Heat-bath dynamics of the paths of a 3-state Markov chain

A doubly infinite sequence of the letters a, b, c is a stationary Markov chain, whose transition matrix is [[2,1,0], [1,1,1], [1,2,0]]/3. At rate 1 each site is redrawn given all the others. Bound the generator's gap Δ in equilibrium.

All bounds are rounded outwards (lower ones down, upper ones up). The percentage width comes from the printed bounds, as does the percentage after “at least”, which is rounded down.

Minus the generator is H = Σhᵢ, with projectors hᵢ = 1 − (conditional average over site i). In each context, with a dot for that site, the odds of a:b:c are
4:1:0 in a·a
2:1:0 in a·b
2:1:1 in b·a
1:1:2 in b·b
1:1:0 in c·a
1:2:0 in c·b
Elsewhere its value is forced.
The moves connect all fillings of 2 or more sites, so only constants are invariant.

Path coupling gives Δ ≥ κ if a one-site difference between two copies always heals faster, by κ, than it spreads. The same update rule extends to forbidden configurations, so the copies may pass through those. The difference heals at rate 1, and spreads at the total variation by which it shifts a neighbour's law. When the site beyond is a, b, c, that is:
difference | left | right | worst total
a/b | 2/15, 1/4, 1/6 | 3/10, 1/2, 0 | 3/4
a/c | 4/5, 3/4, 1/2 | 3/10, 1/3, 0 | 17/15
b/c | 2/3, 3/4, 1/3 | 1/4, 1/2, 0 | 5/4
So κ = 1 − 5/4 = −1/4, which fails.

H² is H plus anticommutators, and only nearby ones can be negative. They obey {hᵢ,hⱼ} ≥ −c(hᵢ + hⱼ), with c the largest canonical correlation below 1 between the two sites, given the rest. The leading cases, one for each nonzero value:
context | joint weights | c²
a··a | [[8,2,0], [2,1,1], [0,0,0]] | 31/150
a··b | [[4,2,0], [1,1,2], [0,0,0]] | 7/18
b··a | [[4,1,0], [2,1,1], [2,2,0]] | (40x − 3)(16x − 3) = 0, x = 3/16
b··b | [[2,1,0], [1,1,2], [1,2,0]] | (12x − 1)(8x − 3) = 0, x = 3/8
c··a | [[4,1,0], [4,2,2], [0,0,0]] | 2/15
c··b | [[2,1,0], [2,2,4], [0,0,0]] | 17/72
So c ≤ 0.624: H² ≥ (1 − 2c)H has coefficient −0.248 and fails.

The transfer matrix on a, b, c is [[2,1,0], [1,1,1], [1,2,0]]/3. From (3x + 1)(3x − 1)(x − 1) = 0 its top eigenvalue is 1, with left vector (4, 3, 1) and right (1, 1, 1). So P(aa) = 1/3, P(ab) = 1/6, P(ba) = 1/8, P(bb) = 1/8, P(bc) = 1/8, P(ca) = 1/24, P(cb) = 1/12.

Upper bounds. A test function Σₓe^(ikx)uₓ gives Δ ≤ f/S, its Dirichlet form over its variance, per site. Below, [w] is 1 where the string w occurs and 0 elsewhere. For u = [b] − [c] at k = π, f sums probability × rate × |change|² over one direction of each move that contributes: (c→a)a 1/24 × 1/2 × 1; (c→a)b 1/12 × 1/4 × 1; (c→b) 1/8 × 1/4 × 4; a(b→a)a 1/18 × 4/5 × 1; a(b→a)b 1/18 × 2/3 × 1; b(b→a)a 1/24 × 1/2 × 1; b(b→a)b 1/24 × 1/4 × 1; c(b→a)a 1/36 × 1/2 × 1; c(b→a)b 1/36 × 1/3 × 1. S is the Fourier sum of the covariances at all distances. The best few distinct bounds from each length of string, with k the best multiple of π/2 or π/3 for each u:
u | mean | covariance at distance 0, 1, … | k | S | f | Δ ≤
[a] | 1/2 | 1/4, 1/12, 1/36 | 0 | 1/2 | 767/4320 | 0.356
[c] | 1/8 | 7/64, −1/64, 7/576 | π | 11/64 | 7/96 | 14/33
[a] − [c] | 3/8 | 31/64, 29/192, 31/576 | 0 | 121/128 | 721/2160 | 0.354
[b] − [c] | 1/4 | 7/16, −7/48, 7/144 | π | 7/8 | 1307/4320 | 0.346
[aa] | 1/3 | 2/9, 1/9, 1/27 | 0 | 5/9 | 73/270 | 73/150
[bc] | 1/8 | 7/64, −1/64, 7/576 | π | 11/64 | 7/96 | 14/33
[aaa] | 2/9 | 14/81, 8/81, 4/81 | 0 | 14/27 | 131/405 | 131/210
[bcb] | 1/12 | 11/144, −1/144, 5/432 | π | 17/144 | 7/108 | 28/51
Optimizing u on 2, 3, 4, 5, 6 sites (4, 10, 24, 58, 140 parameters, 0.2 s) gives Δ ≤ 0.329, 0.3166, 0.3160, 0.31586, 0.31584 at k = π.

Lower bounds. Let εₘ be the least nonzero level of m consecutive terms with the worst fixed boundary. Terms more than 1 apart commute, so their products are ≥ 0, and ‖h‖ ≤ 1. Squaring the block and adding its translates, as Knabe did, then gives Δ ≥ (mεₘ − 1)/(m − 1). Gosset and Mozgunov's weights j(m + 1 − j) on the terms give (28/27)(ε₆ − 3/28) at m = 6. A semidefinite program also finds a γ for which H² − γH splits into positive m-term pieces and positive distant products, so Δ ≥ γ.
m | largest matrix | εₘ ≥ | that boundary | Knabe | Gosset–Mozgunov | unknowns in the program | γ | seconds
2 | 7 | 0.3763 | a…b | none | none | 10 | 0.141 | 0.06
3 | 17 | 0.3633 | b…b | 0.0449 | 0.0879 | 87 | 0.294 | 0.08
4 | 41 | 0.3412 | a…b | 0.1216 | 0.168 | 577 | 0.3113 | 0.3
5 | 99 | 0.3318 | b…b | 0.164 | 0.206 | 3532 | 0.31493 | 14
6 | 239 | 0.3283 | b…b | 0.193 | 0.229 | – | not run | 0.2

So 0.31493 ≤ Δ ≤ 0.31584, a width of 0.29% of the upper bound. The level ε₆ exceeds Δ by at least 3.9%.